Using the spin of an open shell in a 2-RDM bound: 6 electrons in 6 orbitals of BeSe at 2.55 Å

BeSe, with its nuclei 2.55 Å apart along z. We keep 6 electrons in 6 localized ROHF/def2-SVP orbitals of the triplet, and freeze the other 32. Filled in the mean field: 1 = σ(Be–Se), 2 = px(Se). Half filled: 3 = py(Se), 4 = sp(Be). Empty: 5 = py(Be), 6 = σ*(Be–Se).

H = Σ h_pq E_pq + ½ Σ (pq|rs)(E_pq E_rs − δ_qr E_ps), where E_pq = a_p†a_q + b_p†b_q, and a and b annihilate up and down electrons. Our bounds are for this finite model, defined by these rounded integrals, with h_pq = h_qp, (pq|rs) = (qp|rs) = (rs|pq) and all others zero. All energies are in millihartree.
h11 = −2115, h22 = −1909, h33 = −1923, h44 = −1317, h55 = −1317, h66 = −1543, h14 = 139, h16 = 133, h35 = 58, h46 = −178
(11|11) = 433, (11|22) = 337, (11|33) = 340, (11|44) = 238, (11|55) = 273, (11|66) = 360, (22|22) = 406, (22|33) = 365, (22|44) = 175, (22|55) = 191, (22|66) = 279, (33|33) = 417, (33|44) = 174, (33|55) = 195, (33|66) = 280, (44|44) = 380, (44|55) = 330, (44|66) = 281, (55|55) = 363, (55|66) = 302, (66|66) = 352
(12|12) = 28, (13|13) = 28, (14|14) = 22, (15|15) = 20, (16|16) = 74, (23|23) = 23, (24|24) = 3, (25|25) = 1, (26|26) = 10, (34|34) = 2, (35|35) = 11, (36|36) = 11, (45|45) = 52, (46|46) = 34, (56|56) = 23
(11|14) = −41, (11|16) = −15, (11|35) = −6, (11|46) = 41, (22|14) = −45, (22|16) = −60, (22|35) = −29, (22|46) = 44, (33|14) = −47, (33|16) = −62, (33|35) = −37, (33|46) = 45, (44|14) = 34, (44|16) = 38, (44|35) = 19, (44|46) = −50, (55|14) = 29, (55|16) = 59, (55|35) = 24, (55|46) = −13, (66|14) = −10, (66|16) = 23, (66|35) = 4, (66|46) = 14
(12|24) = −5, (12|26) = −11, (13|15) = 8, (13|34) = −6, (13|36) = −12, (13|45) = 8, (13|56) = 12, (14|16) = 29, (14|35) = 11, (14|46) = −17, (15|34) = 2, (15|36) = 4, (15|45) = 24, (15|56) = 18, (16|35) = 21, (16|46) = −15, (23|25) = −3, (24|26) = 4, (34|36) = 4, (34|45) = 4, (35|46) = −8, (36|45) = 2, (36|56) = 1, (45|56) = 15

How cheaply can we narrow the window on the energy E of the lowest triplet, and how much comes from its spin alone? The variational 2-RDM (two-electron reduced density matrix) lower bound, or bootstrap, is a semidefinite program. Its unknowns are the one- and two-body moments (expectation values), and it minimizes ⟨H⟩ under conditions that the true state meets. The moments that it finds, the minimizer, need not be those of any state. They can be taken real, and averaged over spin rotations and the changes of orbitals' signs that leave H unchanged. For an open shell, averaging over rotations makes the program smaller but the bound weaker. We start with the sum rules ⟨N⟩ = 6, ⟨E_pq N⟩ = 6⟨E_pq⟩ and ⟨S²⟩ = 2, and with ⟨O†O⟩ ≥ 0 for every O that removes two electrons (the P condition), adds two (Q) or moves one (G). Our plan from the start is to take the state with Sz = S in place of the average over rotations. In the first step we compare that with some cheap conditions, and then we set a target for the gap. At each later step we try further conditions, going on to larger ones, up to a limit, if none gains much. We shortlist them by their results, and from that list keep the cheapest that meets the target, or else the cheapest that gains at least two thirds as much as the best.

For orbital 1, say, α1 = a1†a1, β1 = b1†b1, α1′ = 1 − α1, n1 = E11, m1 = 2 − n1, q1 = n1 − 1, S1 is its spin, and z1, s1 and d1 project on zero, single and double occupation. A configuration lists the number of electrons in each orbital. The upper bound comes from a truncated configuration-interaction (CI) trial state, here CISD (up to two electrons moved from 212100), at −6842.00. Its main configurations, with their weights rounded down, are 212100 94.9%, 211110 1.7%, 012102 0.77%, 112101 0.75%, 111111 0.49%, 112020 0.39%. We build several such states with the help of full CI, which is affordable here, and pick one with a small error. Full CI also guides the search, by showing how much is left to gain. Numbers are computed in floating point unless they are called proved. Proved bounds are rounded outwards. Unproved energies and gains can be off by 1 in their last digit, as we round them so that they add up. Working uses the printed numbers, an expectation value given without working uses the unrounded moments, and a 0 may be a small number rounded.

Step 1. P, Q and G give −6850.64, which leaves a gap of 8.64. We show a few of the moments, rounded, in units of 10⁻⁴. We mostly pick ones that differ a lot from the trial state's, or that a test below depends on.
moment | meaning | trial state | minimizer
d6 | σ*(Be–Se) doubly occupied | 85 | 193
m3 | holes in py(Se) | 266 | 2436
s2 | px(Se) singly occupied | 10000 | 8312
q2m3 | excess electrons in px(Se) times holes in py(Se) | 0 | 1937
S2·S3 | spin correlation of px(Se) and py(Se) | 32 | 124
S3·S4 | spin correlation of py(Se) and sp(Be) | −52 | 412
E61² | a pair from σ(Be–Se) to σ*(Be–Se) | −1718 | −2215
Against the trial state, the minimizer changes the terms of H that move no electrons by +11.0. Among the others, it saves most on moving a pair from σ(Be–Se) to σ*(Be–Se) (−3.7), then an electron from sp(Be) to σ*(Be–Se) (−3.2), then an electron from σ(Be–Se) to σ*(Be–Se) (−2.9).

In this step we search separately for inequalities that involve the total spin, and reserve up to two numbered tests for them, even if other kinds of test promise more. To find the other numbered tests, we scan thousands of simple inequalities at the minimizer, and pick a few that it breaks, favouring short ones with a large estimated gain.

(1) Let T = S1 + S4 + S6, the spin of σ(Be–Se), sp(Be) and σ*(Be–Se), and R = S − T. They must couple to spin 1, so T·S = ½(S² + T² − R²) is 0 if T² = 0, and otherwise has these ranges: T² = ¾, −½ to 1; T² = 2, −1 to 2; T² = 15/4, −3/2 to 5/2. So 4 T² − 3 T·S ≥ 0.
⟨T²⟩ = ⟨¾ s1 + ¾ s4 + ¾ s6 + 2 S1·S4 + 2 S1·S6 + 2 S4·S6⟩ = ¾(101) + ¾(9706) + ¾(101) + 2(−47) + 2(−37) + 2(−116) = 7031
⟨T·R⟩ = ⟨S1·S2 + S1·S3 + S1·S5 + S2·S4 + S3·S4 + S4·S5 + S2·S6 + S3·S6 + S5·S6⟩ = 48 + (−29) + 32 + 2027 + 412 + 50 + 21 + (−3) + (−10) = 2548
With T·S = T² + T·R, ⟨4 T² − 3 T·S⟩ = ⟨T² − 3 T·R⟩ = 7031 − 3(2548) = −613, which is impossible. The trial state gives 279.

(2) While px(Se) holds one electron, the other orbitals have spin ½ or 3/2, to make 1 in all. Then S2·S = ½(S² + S2² − (S − S2)²) is 1 or −½. So S2·S ≤ s2.
⟨S2·S⟩ = ⟨¾ s2 + S1·S2 + S2·S3 + S2·S4 + S2·S5 + S2·S6⟩ = ¾(8312) + 48 + 124 + 2027 + (−57) + 21 = 8397
⟨s2 − S2·S⟩ = 8312 − 8397 = −85, which is impossible. The trial state gives 47. Mixing in 85/132 ≈ 64% of the trial state would repair it, so alone it can close at most that much of the gap.

(3) X = m3 − q2, or 3 less the electrons in px(Se) and py(Se), takes integer values, so X² ≥ X.
⟨X⟩ = ⟨m3 − q2⟩ = 2436 − 1676 = 760
⟨X²⟩ = ⟨1 + m3 − s2 + 2 z3 − 2 q2m3⟩ = 10000 + 2436 − 8312 + 2(28) − 2(1937) = 306
⟨½X(X − 1)⟩ = ½(306) − ½(760) = −227, which is impossible. The trial state gives 6.2.

Erdahl's T1 condition is ⟨O†O + OO†⟩ ≥ 0 for any sum O of products of three annihilators. The three-body terms cancel. T2 is like T1, but for products of a creator followed by two annihilators. T2′ extends T2 by letting each of its two squares add its own single annihilators, on any of the same orbitals, to O. Braces limit O to some orbitals. Three sets in braces give the orbitals for each of O's three factors. We can ask that a few orbitals have a positive reduced density matrix, with only the electron numbers and spins that the other orbitals can complete. Its higher moments are new unknowns, shared with any other condition on those orbitals.
A condition's cost is its number of Lagrange multipliers: one for an equation or inequality, and r(r + 1)/2 for each spin block with r rows, which makes 2034 for P, Q and G. Its least eigenvalue is that of its matrix at the current minimizer, in the moments' units, with a row for each distinct product of operators. Its gain is the rise in the bound when we add it and solve again. A density matrix has a row for each allowed state. Higher moments are chosen to make the least eigenvalue as large as possible, even where kept conditions share them.
Instead of averaging over rotations, we can take the member |ψ⟩ of the multiplet with Sz = S. Its up and down moments are then separate unknowns, the sum rules say that N↑ − 4, N↓ − 2 and S₊ = Σ a_p†b_p annihilate it, and each block has one change in Sz instead of one spin.
To search for good orbitals for a type of condition, we estimate the gains of many choices, solve with up to three of the most promising, and list the best. Other candidates may just take the orbitals of a numbered test. In all we solve with 13 conditions, and list 9.
condition | cost | least eigenvalue | gain
(2) alone | 1 | – | 0.08
(2) for every choice of orbitals | 6 | – | 0.08
(3) for every choice of orbitals | 15 | – | 1.16
density matrix of {2,3} | 15 | −28 | 1.16
(1) for every choice of orbitals | 20 | – | 0.32
T1 on {1,4,6} | 37 | −113 | 0.70
T2′ on {1}†{1,4}{2,4} | 97 | −69 | 0.36
T1 on {3,5}{1,3,4}{1,3,4,6} | 396 | −138 | 2.21
P, Q and G for Sz = S | 5772 | – | 6.83
Taking Sz = S gains most in this table, but we put a low cap on the others' cost. Adding all of T1 instead would gain 3.99 at a cost of 2695. As planned, we take Sz = S from now on, and the gap falls to 1.81. We set a target of 0.7.

Step 2.
moment | meaning | trial state | minimizer
s2 | px(Se) singly occupied | 10000 | 8376
q2m3 | excess electrons in px(Se) times holes in py(Se) | 0 | 1657
α2 − β2 | spin density of px(Se) | 9953 | 8324
α3 − β3 | spin density of py(Se) | 6 | 1669
E61 | an electron from σ(Be–Se) to σ*(Be–Se) | 60 | 45

The negative eigenvalues of the whole T1 matrix, over spin orbitals, add up to −553 in those units, with most weight on products of the orbitals 156 (11%), 146 (10%), 145 (7%) and 135 (6%). Those of T2 add up to −2198, led by 5†16 (6%), 1†15 (3%), 6†15 (3%) and 6†16 (3%).

(4) X = α2 + β2 − β3′ takes integer values, so X(X − 1) ≥ 0.
⟨½X(X − 1)⟩ = ⟨β3′ + α2β2 − α2β3′ − β2β3′⟩ = 1818 + 1623 − 1803 − 1649 = −11, which is impossible. The trial state gives 0.

Spin-resolved P, Q and G count only the part of O|ψ⟩ whose spin equals its Sz = M ≥ 0. With O′ = [S₊, O] and O″ = [S₊, O′], its squared norm is ⟨O†O⟩ − ⟨O′†O′⟩/(2M + 2) + ⟨O″†O″⟩/(2(2M + 2)(2M + 3)).
We solve with 12 conditions, and list 9.
condition | cost | least eigenvalue | gain
(4) alone | 1 | – | 0.07
density matrix of {1,2} | 26 | – | 0.01
(4) for every choice of orbitals | 30 | – | 0.09
T1 on {4}{5}{1,4,6} | 62 | −18 | 0.14
T1 on {2,3,5} | 92 | −19 | 0.15
T2 on {1,6}†{5}{1,4,5} | 230 | −2.5 | 0.00
spin-resolved Q | 906 | −12 | 0.05
spin-resolved P | 906 | −10 | 0.02
spin-resolved G | 3960 | −19 | 0.28
We keep spin-resolved G, and the gap falls to 1.53.

Step 3.
moment | meaning | trial state | minimizer
s2 | px(Se) singly occupied | 10000 | 8855
q4n5 | excess electrons in sp(Be) times electrons in py(Be) | −82 | −143
α2 − β2 | spin density of px(Se) | 9953 | 8803
α3 − β3 | spin density of py(Se) | 6 | 1185
E64 | an electron from sp(Be) to σ*(Be–Se) | 315 | 361

The negative eigenvalues of T1 add up to −427, led by 146 (12%), 156 (9%), 135 (7%) and 456 (6%). Those of T2 add up to −1713, led by 5†16 (7%), 1†15 (4%), 3†45 (4%) and 6†16 (3%).

(5) This tests the amplitude for moving an electron from σ(Be–Se) to sp(Be) with the T1 operators u = a4b4a5, v = a4a5b6, w = a1b4a5 and x = a1a5b6, writing (u,v) for ⟨u†v + vu†⟩.
(u,u) = ⟨α4β4α5 + α4′β4′α5′⟩ = ⟨1 − α4 − β4 − α5 + α4β4 + α4α5 + β4α5⟩ = 10000 − 9857 − 120 − 251 + 61 + 141 + 38 = 12
(v,v) = ⟨α4α5β6 + α4′α5′β6′⟩ = ⟨1 − α4 − α5 − β6 + α4α5 + α4β6 + α5β6⟩ = 10000 − 9857 − 251 − 153 + 141 + 130 + 42 = 52
(w,w) = ⟨α1β4α5 + α1′β4′α5′⟩ = ⟨α1′ − α1′β4 − α1′α5 + β4α5⟩ = 151 − 22 − 41 + 38 = 126
(x,x) = ⟨α1α5β6 + α1′α5′β6′⟩ = ⟨α1′ − α1′α5 − α1′β6 + α5β6⟩ = 151 − 41 − 90 + 42 = 62
(u,v) = ⟨b6†b4 − b6†b4α4 − b6†b4α5⟩ = 104 − 85 − 24 = −5
(u,w) = ⟨−a4†a1 + a4†a1β4 + a4†a1α5⟩ = −43 + 13 + (−15) = −45
(u,x) = ⟨−a1†b6†b4a4⟩ = −6
(v,w) = ⟨−a4†b6†b4a1⟩ = −34
(v,x) = ⟨−a4†a1 + a4†a1α5 + a4†a1β6⟩ = −43 + (−15) + 14 = −44
(w,x) = ⟨b6†b4α1′ − b6†b4α5⟩ = 42 − 24 = 18
For O = 5u + 3v + 2w + 2x, (O,O) = 25(12) + 9(52) + 4(126) + 4(62) + 30(−5) + 20(−45) + 20(−6) + 12(−34) + 12(−44) + 8(18) = −442, which is impossible. The trial state gives 58.

We solve with 11 conditions, and list 8.
condition | cost | least eigenvalue | gain
(5) alone | 1 | – | 0.09
T2 on {3}†{5}{1,4} | 48 | −6.0 | 0.00
T1 on {2,3,5} | 92 | −12 | 0.10
T1 on {5}{1,4,6}{1,4,6} | 168 | −18 | 0.32
density matrix of {1,4,6} | 205 | – | 0.20
T2′ on {3}†{5}{1,4} | 216 | −6.7 | 0.00
spin-resolved P | 906 | −5.6 | 0.02
spin-resolved Q | 906 | −3.3 | 0.03
We keep T1 on {5}{1,4,6}{1,4,6}, and the gap falls to 1.21.

Step 4.
moment | meaning | trial state | minimizer
s2 | px(Se) singly occupied | 10000 | 8694
q2m3 | excess electrons in px(Se) times holes in py(Se) | 0 | 1324
α2 − β2 | spin density of px(Se) | 9953 | 8650
α3 − β3 | spin density of py(Se) | 6 | 1332
E64 | an electron from sp(Be) to σ*(Be–Se) | 315 | 352
Against the trial state, the minimizer changes the terms of H that move no electrons by +2.37. Among the others, it saves most on moving an electron from sp(Be) to σ*(Be–Se) (−0.75), then a pair from σ(Be–Se) to σ*(Be–Se) (−0.62), then an electron from σ(Be–Se) to σ*(Be–Se) (−0.48).

The negative eigenvalues of T1 add up to −338, led by 146 (14%), 136 (10%), 145 (8%) and 156 (6%). Those of T2 add up to −1311, led by 5†16 (8%), 1†15 (4%), 3†45 (4%) and 6†16 (3%).

(6) This tests the amplitude for moving an electron from py(Se) to py(Be) with the T1 operators u = a2b2b3 and v = a2b2b5.
(u,u) = ⟨α2β2β3 + α2′β2′β3′⟩ = ⟨β3′ + α2β2 − α2β3′ − β2β3′⟩ = 1473 + 1305 − 1460 − 1326 = −8, which is already impossible
(v,v) = ⟨α2β2β5 + α2′β2′β5′⟩ = ⟨1 − α2 − β2 − β5 + α2β2 + α2β5 + β2β5⟩ = 10000 − 9977 − 1327 − 165 + 1305 + 164 + 14 = 14
(u,v) = ⟨−b5†b3 + b5†b3α2 + b5†b3β2⟩ = −699 + 700 + 4 = 5
For O = 3u − v, (O,O) = 9(−8) + 14 − 6(5) = −88, which is impossible. The trial state gives 0.

We solve with 25 conditions, and list 12. From a long list like this one we also drop some at random, but never the best of all.
condition | cost | least eigenvalue | gain
T1 on {2,3,5} | 92 | −9.5 | 0.04
T1 on {1,4,6} | 92 | −3.8 | 0.01
(6) for every choice of orbitals | 120 | – | 0.03
density matrix of {1,4,6} | 205 | – | 0.12
density matrices of {1,2,6}, {1,4,6} and {2,3,5} | 615 | – | 0.20
T1 on {1,4,5,6} | 620 | −18 | 0.14
spin-resolved Q | 906 | −3.6 | 0.02
spin-resolved P | 906 | −8.7 | 0.01
T2 on {1,4,6}†{1,4}{3,5} | 1488 | −12 | 0.04
T2′ on {1,4,6} | 1896 | −4.4 | 0.01
T1 on {1,3,4,5,6} | 2660 | −39 | 0.62
T2 on {1,3,4,5}†{1,6}{1,4,5} | 4580 | −14 | 0.08
We keep T1 on {1,3,4,5,6}, and the gap falls to 0.59.

That meets the target. All three spin-resolved conditions, in place of our additions, would leave 1.48. Leaving out each addition in turn would lose 0.02, 0.00 and 0.62. So spin-resolved G, the costliest that the target can spare, could now be dropped, which would save 3960 and leave a gap of 0.61. For comparison, P, Q and G for Sz = S would leave 0.55 with all of T1 at a cost of 8610, or 0.38 with all of T2′ at a cost of 109632.

For the conditions that we kept, the Lagrange multipliers write H as a constant plus terms with nonnegative expectation values (a sum-of-squares certificate, too long to print). Rounding them and the trial state, checking in exact arithmetic and rounding the result outwards proves −6842.59 ≤ E ≤ −6841.99.
Evaluating the certificate in the trial state shows where the remaining gap is, rounded so as to add up: 0.04 in P, 0.04 in Q, 0.05 in G, 0.34 in spin-resolved G and 0.12 in T1 on {1,3,4,5,6}. The other condition has under 0.01. Full CI gives −6842.37, so 0.37 of the gap is the trial state's own error.